The transverse-field Ising model on an 11-site fragment of the kagome lattice, at Γ = 4

With Pauli matrices on 11 sites, H = C − Γ Σ Xᵢ and C = Σ J ZᵢZⱼ over 14 bonds:
J = 2 on 1–3, 2–3, 9–10, 9–11
J = 1 on 1–2, 4–5, 4–6, 6–7, 7–8, 10–11
J = −1 on 3–5, 5–6, 6–8, 8–9
Bound the lowest energy E₀.

Bounds are rounded outwards (lower ones down, upper ones up), and the values g(b) are rounded down before they are summed. Errors come from the printed bounds.

C is least, −14, in 2 configurations, such as {3,5,6,8,9} down, which frustrates 1–2, 10–11. So −14 − 11×4 = −58 ≤ E₀ ≤ −44, the energy with every X = 1. Give each site half of its bonds' energy, of size at most ½Σ|J|. Xᵢ anticommutes with that, so E₀ ≥ −2×√(4² + 1²) − 6×√(4² + 1.5²) − √(4² + 2²) − 2×√(4² + 2.5²) ≥ −47.785.

No off-diagonal element is positive, so E₀ ≥ min Hψ/ψ over configurations, for any ψ > 0 (Barta). Take ψ = r^(C/2) with r = 0.889. If flipping site i raises C by 2bᵢ, then Hψ/ψ = Σ g(bᵢ) with g(b) = −b/2 − 4×0.889ᵇ, which is at least −4.722 at b = 5, −4.499 at 4, −4.311 at 3, −4.162 at 2, −4.056 at 1, −4 at 0, −4 at −1, −4.062 at −2, −4.194 at −3, −4.405 at −4, −4.704 at −5. The worst configuration at each value of C:
C | configurations | down spins of the worst | Hψ/ψ
−14 | 2 | {3,5,6,8,9} | 2g(5) + g(4) + 2g(3) + 2g(2) + 4g(1) ≥ −47.113
−12 | 12 | {1,3,5,6,8,9} | g(5) + g(4) + 3g(3) + 2g(2) + 3g(1) + g(−1) ≥ −46.646
−10 | 38 | {3,4,5,6,8,9} | 2g(5) + g(3) + 2g(2) + 5g(1) + g(−2) ≥ −46.421
−8 | 96 | {3,5,6,9} | g(5) + 2g(3) + 2g(2) + 4g(1) + g(0) + g(−3) ≥ −46.086
−6 | 186 | {1,2,4,7} | g(5) + g(4) + 2g(3) + 2g(2) + 2g(1) + 3g(−3) ≥ −46.861
−4 | 268 | {3,5,6,8} | g(5) + g(4) + g(3) + 2g(2) + 3g(1) + 2g(−3) + g(−5) ≥ −47.116
−2 | 326 | {1,3,5,6,8} | g(4) + 2g(3) + 2g(2) + 2g(1) + g(−1) + 2g(−3) + g(−5) ≥ −46.649
0 | 320 | {1,2,4,7,8} | g(5) + g(3) + 2g(2) + 2g(1) + g(0) + 3g(−3) + g(−5) ≥ −46.755
2 | 230 | {4,7} | g(4) + 2g(3) + 2g(2) + 6g(−3) ≥ −46.609
4 | 196 | {1,2,3,4,7} | g(4) + g(3) + 2g(2) + g(1) + 5g(−3) + g(−5) ≥ −46.864
6 | 194 | {5,6,8} | g(4) + 2g(2) + 2g(1) + 4g(−3) + 2g(−5) ≥ −47.119
8 | 96 | {4,5,7} | g(3) + 2g(2) + g(0) + 6g(−3) + g(−5) ≥ −46.503
10 | 30 | {1,2,3,6,8} | 2g(2) + g(1) + g(0) + 5g(−3) + 2g(−5) ≥ −46.758
12 | 36 | {1,2,3,4,6,7} | g(1) + 2g(0) + g(−1) + 5g(−3) + g(−4) + g(−5) ≥ −46.135
14 | 18 | {5,8} | 2g(0) + 2g(−1) + 4g(−3) + g(−4) + 2g(−5) ≥ −46.589
So Barta's bound is E₀ ≥ −47.119.

The eigenvector certifies −45.51102 ≤ E₀ ≤ −45.51101. It has mean X ≈ 0.97, and weight ≈ 0.0056 on the 2 minima of C. Optimized Barta and Rayleigh bounds, with sizes counted after symmetry, and errors from that upper end relative to the 1.51101 that it gains below −44:
  log ψ ∝ C (1 parameter): −47.111 (106%) and −45.494 (1.1%)
  a weight per bond (6 parameters): −46.018 (34%) and −45.5048 (0.41%)
  + ZᵢZⱼ at distance 2 (12 parameters): −45.659 (9.8%) and −45.51079 (0.015%)
  + all ZᵢZⱼ (21 parameters): −45.578 (4.4%) and −45.51094 (<0.01%)
  + any function of each bᵢ (25 parameters, 0.1 s): −45.523 (0.79%) and −45.51100 (<0.01%)
Minimizing ⟨H⟩ subject only to ⟨O†O⟩ ≥ 0 needs no enumeration. It gives −45.543 (2.1%; 68 moments) with O spanned by 1 and single Paulis, −45.543 (2.1%; 138 moments) with bond ZZ too and −45.51104 (<0.01%; 769 moments, 0.3 s) with all bond strings.

The two simple lower bounds at other fields, each retuned, with wC shared out among the sites and the rest bounded by C's minimum:
Γ | w | anticommutation ≥ | r | Barta ≥ | E₀ ≤
0.25 | 0.2 | −15.78 | 0.52 | −14.77 | −14.19
1 | 0.75 | −21.09 | 0.709 | −19.17 | −16.90
3 | 1 | −37.87 | 0.859 | −36.98 | −34.98
10 | 1 | −111.59 | 0.952 | −111.32 | −110.62